Temple and Lehmann bounds for an attractive power law in the s wave

In the continuum in three dimensions, H = −∇² + V(r) (ħ = 1, mass ½), with V(r) = −1/r^(5/4). Bound the lowest level E with ℓ = 0, using N-term polynomials in r times r e^(−0.6r) or in r² times r e^(−0.08r²) as reduced radial functions. Errors are relative to the binding energy.

Bounds are rounded outwards (lower ones down, upper ones up), and Temple's parameter ρ is rounded down. Errors and the gap come from the printed numbers.

Temple's bound, E ≥ ⟨H⟩ − σ²/(ρ − ⟨H⟩) with σ² = ⟨H²⟩ − ⟨H⟩², follows from (H − E)(H − ρ) ≥ 0. It needs a ρ above ⟨H⟩ and no higher than the rest of this sector's spectrum. Interval arithmetic shows V ≥ −0.0679 − 0.04323564/sinh²(0.42r) − 1.762236 sech²(0.42r). That Pöschl–Teller potential, a constant plus α²s(s − 1)/sinh²(αr) − α²b(b + 1) sech²(αr) with α = 0.42, s = 0.57 and b = 2.7, adds −α²(b − s − 2n)² to that constant for n nodes. It therefore has its second level at −0.0679 − (0.42·0.13)² ≈ −0.0709, so take ρ = −0.071. For reference, node counting gives −0.220367 < E < −0.220366. The tables give the N-term Ritz upper bound, that state's variance and Temple bound, and Lehmann's lower bound. Brackets give errors from the middle of the node count's interval.

For u = r e^(−0.6r), Hu/u = −1/r^(5/4) + 1.2/r − 0.36. ⟨1/r^(5/4)⟩ ≈ 0.577154 and ⟨1/r⟩ = 3/5 = 0.6, so ⟨H⟩ ≈ −0.217154. The square is 1/r^(5/2) − 2.4/r^(9/4) + 1.44/r² + 0.72/r^(5/4) − 0.864/r + 0.1296, so ⟨H²⟩ ≈ 1.3980 − 2.2163 + 1.0368 + 0.4156 − 0.5184 + 0.1296 ≈ 0.2453 and σ² ≈ 0.1981. Temple subtracts 0.1981/0.1462 ≈ 1.355.
With u normalized and ru added, the matrices of 1, H and H² are S ≈ [[1, 2.5], [2.5, 8.33333]], H ≈ [[−0.217154, −0.541683], [−0.541683, −0.928856]] and G ≈ [[0.245251, 0.417638], [0.417638, 1.46542]]. From the unrounded entries, Ritz's equation is λ² + 0.0144280λ − 0.0440234 ≈ 0. Lehmann's bound, the best Temple bound in the span, is the root below ρ of det(G − ρH − λ(H − ρS)), here λ² − 0.0702552λ − 2.13407 ≈ 0.
N | Ritz | its σ² | its Temple bound | Lehmann
1 | −0.2171 (1.5%) | 0.198 | −1.58 (617%) | −1.58 (617%)
2 | −0.2171 (1.5%) | 0.199 | −1.58 (617%) | −1.43 (549%)
3 | −0.2193 (0.48%) | 0.179 | −1.43 (549%) | −0.742 (237%)
4 | −0.21976 (0.28%) | 0.1682 | −1.36 (517%) | −0.737 (234%)
6 | −0.2201307 (0.11%) | 0.14764 | −1.211 (450%) | −0.625 (184%)
8 | −0.22024 (0.057%) | 0.1326 | −1.109 (403%) | −0.578 (162%)
At N = 8 (0.1 s), the Ritz state's innermost 1% of probability carries over 99% of σ², and its outermost 1% carries under 1%. The node count's ρ = −0.027 would take Lehmann's bound to −0.246 (12%).

For u = r e^(−0.08r²), Hu/u = −1/r^(5/4) + 0.48 − 0.0256r². ⟨1/r^(5/4)⟩ ≈ 0.391127 and ⟨r²⟩ = 75/8 = 9.375, so ⟨H⟩ ≈ −0.151127. The square is 1/r^(5/2) − 0.96/r^(5/4) + 0.2304 + 0.0512r^(3/4) − 0.024576r² + 0.00065536r⁴, so ⟨H²⟩ ≈ 0.413986 − 0.375482 + 0.230400 + 0.109516 − 0.230400 + 0.096000 ≈ 0.24402 and σ² ≈ 0.22118. Temple subtracts 0.22118/0.080127 ≈ 2.760.
Adding r²u gives S ≈ [[1, 9.375], [9.375, 146.484]], H ≈ [[−0.151127, −1.38898], [−1.38898, 0.715115]] and G ≈ [[0.24402, 0.55464], [0.55464, 11.6965]]. From the unrounded entries, Ritz's equation is λ² − 0.0788592λ − 0.0347704 ≈ 0. Lehmann's is λ² + 1.63491λ − 1.79119 ≈ 0.
N | Ritz | its σ² | its Temple bound | Lehmann
1 | −0.151 (31%) | 0.221 | −2.92 (1230%) | −2.92 (1230%)
2 | −0.151 (31%) | 0.2255 | −2.97 (1250%) | −2.39 (985%)
3 | −0.1804 (18%) | 0.259 | −2.55 (1060%) | −1.70 (671%)
4 | −0.182 (17%) | 0.285 | −2.75 (1150%) | −1.55 (603%)
6 | −0.193 (12%) | 0.332 | −2.92 (1230%) | −1.35 (513%)
8 | −0.1987 (9.8%) | 0.367 | −3.08 (1300%) | −1.26 (472%)
At N = 8 (0.1 s), the Ritz state's innermost 1% of probability carries 90% of σ², and its outermost 1% carries under 1%.

With ρ = −0.071, the tables give at best −0.578 ≤ E ≤ −0.22024, a gap of 162%.